Zero-point energy of ⁷⁴Ge¹⁹F⁺ from local energies

The ¹Σ⁺ state of ⁷⁴Ge¹⁹F⁺, not rotating, is modelled in cm⁻¹ on the whole line by

H = −3.614 d²/dx² + V, V = 46440y² − 400y³ + 5600y⁴, y = 1 − e⁻ˣ < 1.

Here x = 1.8(r − 1.674) for a bond length r in Å, and the reduced mass 15.114 u gives the kinetic coefficient K = 3.614. V was fitted to CCSD(T)/def2-TZVPP energies from 1.50 to 1.98 Å (rms error 3 cm⁻¹ about its unrounded minimum) and made to keep a single well outside that range; the rounded numbers define H.

Enclose the lowest eigenvalue E₀, and test the spectroscopic formulas for ⁷⁴Ge¹⁹F⁺ against it. All claims are about this model, not about experiment.

Bounds, including any figure marked "at least", are rounded outwards (lower ones down, upper ones up). Slacks and percentages come from the printed numbers.

Expanding, V = 46440(x² − 1.009x³ + 0.7168x⁴ + …). Perturbation theory then gives levels Y₀₀ + ωₑ(v + ½) − ωₑxₑ(v + ½)², with ωₑ = 2√(3.614·46440) = 819.35135, ωₑxₑ = 3.00750 and Dunham's constant Y₀₀ = 0.16726.

A Morse curve D(y − η)² has levels (2v + 1)√(KD)(1 − η) − K(v + ½)². With D = 46480 and η = 1.8×10⁻⁵, V minus that curve is about −1.506×10⁻⁵ + 1.673y − 40y² − 400y³ + 5600y⁴, which is at least −0.101 (lowest at y = 0.085). So

E₀ ≥ √(3.614·46480)·0.999982 − 3.614/4 − 0.101 ≥ 408.84.

For A = d/dx + W(y), H = K A†A + U with U = V − KW² + K(1 − y)dW/dy, so E₀ ≥ min U. A linear W repeats the Morse comparison. A term wy² in W would cancel the −400y³ at w ≈ −0.488, and keeps U bounded below for |w| < √(5600/3.614) = 39.4. Take

W = −0.5043 + 113.42y − 0.49y²,
U ≈ 408.981 − 0.01658y − 49.09y² + 1.702y³ + 5599y⁴.

U has minima 408.874 at y = −0.066 and 408.873 at y = 0.066, so E₀ ≥ 408.87. That removes 12% of the Morse bound's slack. It is still 0.22 under the best upper bound below, 409.0894456. In an uncertified grid solution the discarded K⟨A†A⟩ accounts for 0.00032 cm⁻¹, and the rest is the mean of U above the bound.

From above, take φ = exp(−112.99x − 113.5e⁻ˣ). Integrating by parts, 227⟨yⁿ⁺¹⟩ = (1.02 − n)⟨yⁿ⟩ + n⟨yⁿ⁻¹⟩, so ⟨y⟩ = 0.004493, ⟨y²⟩ = 0.00440568224, ⟨y³⟩ = 2.057×10⁻⁵ and ⟨y⁴⟩ = 5.80455×10⁻⁵. The kinetic energy is 3.614·112.99/2, and

E₀ ≤ ⟨H⟩ ≈ 204.172930 + 204.599883 − 0.008228 + 0.325055, at most 409.08964.

The local energy Hφ/φ ≈ 409.249 + 8.204y − 116.5y² − 400y³ + 5600y⁴ has variance σ² = 0.54195. Also V ≥ 46600y² − 3, which puts E₁ above 1220. Temple's inequality, E₀ ≥ ⟨H⟩ − σ²/(E₁ − ⟨H⟩), then lowers ⟨H⟩ by 0.54195/(1220 − 409.08964) ≈ 0.000668, to E₀ ≥ 409.08897.

Now multiply φ by a polynomial F(y). Any positive ψ gives Barta's bound E₀ ≥ min Hψ/ψ, which is the factorization with W = −ψ′/ψ; a linear program chooses F for it. Temple's bound uses the F of lowest energy (Ritz's). Each slack is the distance below 409.0894456, relative to the anharmonic shift |E₀ − ωₑ/2| = 0.586.

degree ≤ | Barta | slack | Temple | slack | Ritz (upper) | time
0 | 408.21 | 150% | 409.08897 | 0.081% | 409.08964 | 100 ms
2 | 408.82 | 46% | 409.08903 | 0.071% | 409.08958 | 400 ms
4 | 408.88 | 36% | 409.0894402 | 0.00092% | 409.0894469 | 500 ms
6 | 409.0832 | 1.1% | 409.0894455 | 1.7×10⁻⁵% | 409.0894456 | 800 ms
8 | 409.08923 | 0.037% | 409.0894455 | 1.7×10⁻⁵% | 409.0894456 | 2.4 s

Barta's certificate for degree ≤ 4 is F = 1 − 0.0054y + 0.04y² + 0.209y³ + 0.06y⁴. Its local energy dips to 408.883 at y = −0.064 and 408.883 at y = 0.060, while φ has an rms width of 0.066 in y. Sturm's theorem shows that neither F nor (H − 408.88)(Fφ)/φ has a root with y ≤ 1.

Barta's bound passes Temple's for φ alone at degree 8. For ⁷⁴Ge¹⁹F⁺ the best enclosure is 409.0894455 ≤ E₀ ≤ 409.0894456 cm⁻¹. Hence ωₑ/2 = 409.676 is too high by at least 0.58, ωₑ/2 − ωₑxₑ/4 = 408.924 is too low by at least 0.16 and ωₑ/2 − ωₑxₑ/4 + Y₀₀ = 409.09106 is too high by at least 0.0016.

Gaps and ratios use the printed bounds unless stated. Intermediate decimals and uncertified values are each rounded from full precision. The final lower bound is the table's at degree 6, and the worked certificates are lower rungs.